Building a superpotential for the Morse potential in four dimensions, one function at a time

In the continuum in four dimensions, H = −∇² + V(r) (ħ = 1, mass ½), with V(r) = 20(5e^(−2r) − 2e^(−r)). Bound the lowest level E with ℓ = 0 and with ℓ = 2 by factorizing H. Errors are relative to the binding energy.

Bounds are rounded outwards (lower ones down, upper ones up). Errors come from the printed numbers, unless stated otherwise.

For ℓ = 0 and any φ(r), let A = d/dr − 3/(2r) + φ. On reduced radial functions H = A†A + L, where L = V + φ′ + 3φ/r − φ², so E ≥ inf L (Barta), as A†A ≥ 0. If the solution of Au = 0 has a finite norm and energy, it gives the upper bound ⟨L⟩. Maximizing inf L is a convex problem. Of 27 candidate terms, each step adds the one that does best and can be rounded and proved in interval arithmetic, with near ties going to the shorter formula. A few of the others, picked by rank, are compared with it, using unrounded and uncertified optima. The tables give each step's bounds, L at a few radii, and the time to round and prove the lower bound. Errors are measured from the middle of the node count's interval.

1. Alone, r/(25 + r²) leaves an error of 38%. Using r e^(−0.04r²) instead would make it about the same, and using r e^(−0.2r) instead would make it 1.1 times as large. With φ = 16r/(25 + r²), L = 64/(25 + r²) − 40e^(−r) − 288r²/(25 + r²)² + 100e^(−2r) ≥ −2.79, tightest at r ≈ 1.8. Here u = r^(3/2) (25 + r²)⁻⁸.
2. Adding r e^(−2r) removes 89% of the error. That gain would be 76% as large with r e^(−r²), under 1% with 1/√r and under 1% with a constant. With φ = 16.89r/(25 + r²) − 10r e^(−2r), L = 67.56/(25 + r²) − 40e^(−r) − 319.0521r²/(25 + r²)² + 60e^(−2r) + 20r e^(−2r) + 337.8r²e^(−2r)/(25 + r²) − 100r²e^(−4r) ≥ −2.102, tightest at r ≈ 1.5 and 5.3. Here u = r^(3/2) (25 + r²)^(−8.445) exp(−2.5e^(−2r) − 5r e^(−2r)).
3. Adding r e^(−0.5r) removes 84% of the error. That gain would be 99.7% as large with r/(1 + r²), 94% with 1/√r and 87% with 1/r. With φ = 15.85r/(25 + r²) − 10.88r e^(−2r) + 0.171r e^(−0.5r), φ′ = −15.85(5 + r)(r − 5)/(25 + r²)² + 10.88(2r − 1)e^(−2r) + 0.0855(2 − r)e^(−0.5r) and L ≥ −2.034, tightest at r ≈ 2.3 and 4.3.
4. Adding r/(0.25 + r²) removes 82% of the error. That gain would be 46% as large with r e^(−4r²). With φ = 15r/(25 + r²) − 5r e^(−2r) + 1.027r e^(−0.5r) − 1.6895r/(0.25 + r²), φ′ = −15(5 + r)(r − 5)/(25 + r²)² + (10r − 5)e^(−2r) + 0.5135(2 − r)e^(−0.5r) + 6.758(1 + 2r)(2r − 1)/(1 + 4r²)² and L ≥ −2.0233, tightest at r ≈ 1.1, 1.9 and 3.0.
5. Adding r e^(−4r²) removes 37% of the error. That gain would be 6.6% as large with r/√(4 + r²). With φ = 15r/(25 + r²) − 5.3r e^(−2r) + 0.9927r e^(−0.5r) − 1.6136r/(0.25 + r²) − 0.31r e^(−4r²), φ′ = −15(5 + r)(r − 5)/(25 + r²)² + 5.3(2r − 1)e^(−2r) + 0.49635(2 − r)e^(−0.5r) + 6.4544(1 + 2r)(2r − 1)/(1 + 4r²)² + 0.31(8r² − 1)e^(−4r²) and L ≥ −2.0224, tightest at r ≈ 1.3, 2.0 and 2.9.

A validated node count gives −2.0208783 < E < −2.0208782.
step | lower | error | upper | error | L(0.8) | L(1.5) | L(2.1) | L(2.8) | L(4) | time
1 | −2.79 | 38% | −1.28 | 37% | 4.43 | −2.47 | −2.69 | −2.21 | −1.88 | 10 ms
2 | −2.102 | 4.0% | −2.0191 | 0.088% | −1.211 | −2.101 | −2.038 | −1.978 | −2.031 | 30 ms
3 | −2.034 | 0.65% | −2.02014 | 0.037% | −1.572 | −2.028 | −2.032 | −2.029 | −2.032 | 50 ms
4 | −2.0233 | 0.12% | −2.020823 | 0.0027% | −1.9897 | −2.0223 | −2.0229 | −2.0228 | −1.9974 | 90 ms
5 | −2.0224 | 0.075% | −2.020839 | 0.0019% | −2.0194 | −2.0221 | −2.0223 | −2.0223 | −1.9959 | 0.1 s

Refitting without one term multiplies the final unrounded error by 150 (r/(25 + r²)), 6.8 (r e^(−2r)), 6.9 (r e^(−0.5r)), 5.5 (r/(0.25 + r²)) and 1.6 (r e^(−4r²)). At step 5 the dual optimum (uncertified), the lowest-energy distribution that these terms can't rule out, puts probabilities 0.011, 0.198, 0.465 and 0.326 at r ≈ 0.755, 1.32, 1.96 and 2.93. Its ⟨r⟩ ≈ 2.14 and ⟨V⟩ ≈ −2.97 compare with the true 2.14 and −2.96.

For ℓ = 2, L = V + φ′ + 7φ/r − φ².

1. Alone, r e^(−0.04r²) leaves an error of 34%. Using r e^(−0.2r) instead would make it 3.2 times as large, and using r/(25 + r²) instead would make it 3.6 times as large. With φ = 0.704r e^(−0.04r²), L = 5.632e^(−0.04r²) − 0.05632r²e^(−0.04r²) − 0.495616r²e^(−0.08r²) − 40e^(−r) + 100e^(−2r) ≥ −0.422, tightest at r ≈ 2.1 and 4.4.
2. Adding r e^(−r²) removes 60% of the error. That gain would be 12% as large with r e^(−0.2r). With φ = 0.68r e^(−0.04r²) − 1.9r e^(−r²), L = 5.44e^(−0.04r²) − 0.0544r²e^(−0.04r²) − 0.4624r²e^(−0.08r²) − 40e^(−r) + 100e^(−2r) − 15.2e^(−r²) + 3.8r²e^(−r²) + 2.584r²e^(−1.04r²) − 3.61r²e^(−2r²) ≥ −0.358, tightest at r ≈ 2.3 and 4.4.

A validated node count gives −0.3153 < E < −0.3152.
step | lower | error | upper | error | L(1) | L(2.1) | L(2.9) | L(3.9) | L(6) | time
1 | −0.422 | 34% | u ∉ L² | – | 3.718 | −0.422 | −0.340 | −0.403 | −0.246 | 20 ms
2 | −0.358 | 14% | u ∉ L² | – | −0.203 | −0.340 | −0.316 | −0.341 | −0.208 | 40 ms